Stark shift of methyl vinyl sulfide at 15 kV/cm

Treat methyl vinyl sulfide (SMILES C=CSC), with the dihedral C–C–S–C near 160°, as a rigid rotor with principal axes a, b and c, ignoring nuclear spin and any torsion or inversion (whose tunnelling can average away a component of a real dipole). Its calculated dipole (B3LYP/def2-SVPD) is 0.69 D along the a axis, 1.39 D along the b axis and 0.03 D along the c axis. With no angular momentum about the field, a state is a function of the field's direction n = (x, y, z) in the frame (a, b, c). In GHz, with its rounded rotational constants, a coupling of 0.5034 per D·kV/cm and L = −i n×∇ on the unit sphere,

H = 17.8 L_x² + 3.44 L_y² + 2.97 L_z² − 5.2x − 10.5y − 0.2z.

Bound its lowest eigenvalue E, and how well 15 kV/cm orients the dipole. All claims are about this model, not about experiment.

Bounds, including derived ones and any figure marked "at least", are rounded outwards (lower ones down, upper ones up), and the field term's minimum is rounded down. Gaps and percentages come from the printed bounds.

The field term alone gives E ≥ −11.7188. To use the kinetic energy, take Barta's bound E ≥ min Hψ/ψ with ψ = exp(k·n). The linear part of this local energy is (6.41k_x − 5.2)x + (20.77k_y − 10.5)y + (21.24k_z − 0.2)z, and the rest is −17.8(n×k)_x² − 3.44(n×k)_y² − 2.97(n×k)_z². Cancelling the linear part, with k ≈ (0.811, 0.506, 0.00942), proves E ≥ −6.82. The better choice k = (0.44, 0.38, 0.007) has

Hψ/ψ ≈ −2.38x − 2.607y − 0.051z − 0.429x² + 0.993xy + 0.021xz − 0.576y² + 0.095yz − 3.236z².

Add 3.24(x² + y² + z² − 1), which is zero, and complete the squares:

2.811(x + 0.1767y + 0.003769z − 0.4233)² + 2.576(y + 0.01765z − 0.4244)² + 0.002853(z − 0.6567)² − 4.209.

Done in exact fractions, this gives E ≥ −4.21.

From above, k = (0.63, 0.46, 0) has |⟨n⟩| = coth 2|k| − 1/(2|k|) = 0.451396, with |k| = 0.780064, and energy (0.451396/0.780064)(3.205·0.63² + 10.385·0.46² + 10.62·0² − 5.2·0.63 − 10.5·0.46 − 0.2·0). Hence E ≤ −2.682.

For a convergent ladder, keep the spherical harmonics up to J, and within the rest replace the field term by its minimum, about −11.7188. That lowers H and leaves only shell J + 1 coupled; higher shells lie above 2.97(J + 2)(J + 3) − 11.7188. At J = 0 the coupled levels solve E = −5.2²/[3(−5.31 − E)] − 10.5²/[3(9.05 − E)] − 0.2²/[3(9.52 − E)], and the bound is the least of all these.

J | lower | Ritz (upper) | gap/|E| | time
0 | −7.2 | 0 | 265% | 5 ms
1 | −2.79 | −2.57 | 8.1% | 5 ms
2 | −2.7166 | −2.7141 | 0.092% | 7 ms
3 | −2.716088 | −2.716073 | 0.00055% | 6 ms
4 | −2.7160854 | −2.7160853 | 3.7×10⁻⁶% | 7 ms

So the exponentials miss E by 55% from below and 1.3% from above, and the ladder passes them at J = 1 and J = 2. Second-order perturbation theory, −(5.2²/6.41 + 10.5²/20.77 + 0.2²/21.24)/3 = −3.176, is too low by at least 0.45. Harmonic libration about the field, with quanta 8.343 and 18.73, gives half their sum less 11.7188, or 1.818, too high by at least 4.5. Taken alone, the dipole along a gives [−1.2363, −1.2362], the dipole along b gives [−1.6855, −1.6854] and the dipole along c gives [−0.00062774, −0.00062773]; their sum is too low by at least 0.20.

E is concave in the field, and its slope against the relative field is −√(5.2² + 10.5² + 0.2²)⟨cos⟩, for the angle between dipole and field. At 14.85 and 15.15 kV/cm it is at least −2.66837 and −2.7641, against at most −2.71608 midway. So (−2.66837 + 2.71608)/0.01 ≤ √(5.2² + 10.5² + 0.2²)⟨cos⟩ ≤ (−2.71608 + 2.7641)/0.01, and for methyl vinyl sulfide ⟨cos⟩ lies in [0.4071, 0.4098]. The last Ritz state has ⟨n⟩ = (0.367, 0.274, 0.005), uncertified, for a dipole along (0.444, 0.896, 0.017). The next eigenvalue of this H, 6.41 above E without a field, lies in [5.988810, 5.988812] by the last row's matrices, which is 8.70489 to 8.70490 above it.

Gaps and ratios use the printed bounds unless stated. Intermediate decimals and uncertified values are each rounded from full precision, but the libration estimate uses the printed ones. The comparisons with E use the table's best bounds, which are tighter than the worked exponentials'.